Certified bond orders and charges of a C₁₂H₁₂ dication with one pentagon in the Hubbard model

The neutral parent is C₁₂H₁₂, with the SMILES C=CC(=C)C=C1C(=C)C=CC1=C. Its 12 carbons, numbered in that order, have one π orbital each, and the 12 bonds are 1–2–3–4, 5–6–7–8, 9–10–11–12, 3–5, 6–11 and 7–9. The Hamiltonian is H = −t Σ hᵢⱼ + U Σ nᵢ↑nᵢ↓, where hᵢⱼ = Σσ (c†ᵢσ cⱼσ + h.c.) hops along a bond. Here t = 1 and U = 3, so energies are in units of t.

Consider the lowest state of this finite lattice model with 10 π electrons and total spin S = Sᶻ = 0, or the equal mixture if there are several. We bound its expectation values of 12 local operators X, such as h₁₂, n₂, n₄↑n₄↓ and S₁·S₂. A bond's order is ⟨hᵢⱼ⟩/2.

Bounds are rounded outwards (lower ones down, upper ones up, after a tiny safety margin that can shift even round values). Ratios and percentages come from the printed numbers.

The Hückel levels are −2.338, −1.841, −1.247, −1, −0.655, −0.297, 0.383, 0.445, 0.819, 1.746, 1.802 and 2.182, so 10 free electrons close a shell below a gap of 0.358. Atom by atom, the frontier orbitals are (0.50, 0.33, −0.28, −0.44, −0.08, 0.23, 0.12, 0.18, −0.33, −0.33, 0.12, 0.18) at −0.655 and (0.14, 0.04, −0.13, −0.44, 0.36, 0.24, −0.14, −0.48, 0.20, 0.20, −0.14, −0.48) at −0.297. A Lanczos vector of spin 0 over 627,264 determinants shows that the lowest singlet has ⟨H⟩ ≤ −9.5153, against −8.2178 for the best determinant found, a correlation energy of 1.2975. So that singlet's ⟨X⟩ lies between the least and greatest values over all moments that obey its ceiling on ⟨H⟩, make ⟨A†B⟩ a positive semidefinite matrix, and have ⟨A†Z⟩ = 0 for Z = Σnᵢ − 10 and the total Sᶻ and S⁺. They are also invariant under spin rotations and the symmetry (7↔11, 8↔12, 9↔10). A and B run over 1, cᵢσ, nᵢ, nᵢ↑nᵢ↓, cᵢ↑cᵢ↓ and the spins Sᵢ and the families below, together with adjoints, spin-rotated images and i ↔ j.

level | added | moments | ⟨H⟩ ≥ | room under the ceiling | room/correlation energy | seconds for all X
1 | nᵢ↓cᵢ↑ on the 12 atoms | 432 | −10.6159 | 1.1006 | 85% | 2.9
2 | Sᶻᵢcⱼ↑ + S⁻ᵢcⱼ↓ on the 12 bonds | 857 | −9.9793 | 0.4640 | 36% | 14
3 | Sᶻᵢcₖ↑ + S⁻ᵢcₖ↓ on the 16 pairs i, k two bonds apart | 1762 | −9.8609 | 0.3456 | 27% | 79
4 | stationarity conditions, ⟨[H, A†B]⟩ = 0, true of any eigenstate, for A and B of the form cᵢ↑ or nᵢ↓cᵢ↑ | 1876 | −9.8520 | 0.3367 | 26% | 100

Each end of each interval on ⟨X⟩ has its own verified certificate.

X | free electrons | level 1 | level 2 | level 3 | level 4 | symmetry-averaged trial state
h₁₂ | 1.801 | [−0.13, 2.00] | [0.44, 1.94] | [0.602, 1.890] | [0.722, 1.838] | 1.446
h₂₃ | 0.825 | [−0.52, 1.77] | [0.04, 1.57] | [0.156, 1.496] | [0.340, 1.292] | 0.821
h₃₄ | 1.351 | [−0.35, 1.96] | [0.19, 1.75] | [0.327, 1.681] | [0.463, 1.581] | 1.121
h₃₅ | 1.098 | [−0.49, 1.83] | [0.08, 1.59] | [0.202, 1.501] | [0.343, 1.331] | 0.956
h₆₇ | 0.929 | [−0.12, 1.33] | [0.25, 1.20] | [0.324, 1.146] | [0.436, 1.025] | 0.769
h₁₂ − h₆₇ | 0.872 | [−0.99, 1.80] | [−0.44, 1.40] | [−0.262, 1.304] | [−0.082, 1.193] | 0.677
n₂ | 0.996 | [0.12, 1.49] | [0.33, 1.30] | [0.418, 1.242] | [0.542, 1.056] | 0.923
n₄ | 0.606 | [0.01, 1.47] | [0.16, 1.22] | [0.262, 1.160] | [0.371, 1.043] | 0.763
n₄↑n₄↓ | 0.092 | [−0.01, 0.49] | [−0.01, 0.26] | [−0.001, 0.220] | [0.001, 0.164] | 0.034
n₇↑n₇↓ | 0.239 | [−0.01, 0.38] | [0.01, 0.27] | [0.018, 0.239] | [0.043, 0.185] | 0.114
S₁·S₂ | −0.304 | [−0.75, 0.75] | [−0.69, 0.11] | [−0.663, 0.039] | [−0.570, 0.023] | −0.444
S₆·S₇ | −0.081 | [−0.68, 0.68] | [−0.38, 0.11] | [−0.291, 0.074] | [−0.281, 0.066] | −0.076

No level proves that bond 1–2 has a higher order than 6–7, that the interaction lowers ⟨n₄↑n₄↓⟩, that the interaction lowers ⟨S₁·S₂⟩, that atom 2 has a positive π charge or that atom 4 has a positive π charge, as in the trial state. Subtracting level 4's intervals of h₁₂ and h₆₇ would give [−0.303, 1.402], 1.34 times as wide as bounding the difference itself. Stationarity narrows the intervals by 5% for S₆·S₇ up to 38% for n₂.

A worse trial state raises the ceiling. At level 3 the interval for h₆₇ then grows like this:

ceiling raised by | room | interval | width/√room
0 | 0.3456 | [0.324, 1.146] | 1.4
0.3 | 0.6456 | [0.136, 1.249] | 1.4
1 | 1.3456 | [−0.205, 1.370] | 1.4
5 | 5.3456 | [−1.209, 1.415] | 1.1

From the first row to the third, the width goes as the room to the power 0.48, near the ½ expected if the least energy at fixed ⟨X⟩ is quadratic in ⟨X⟩.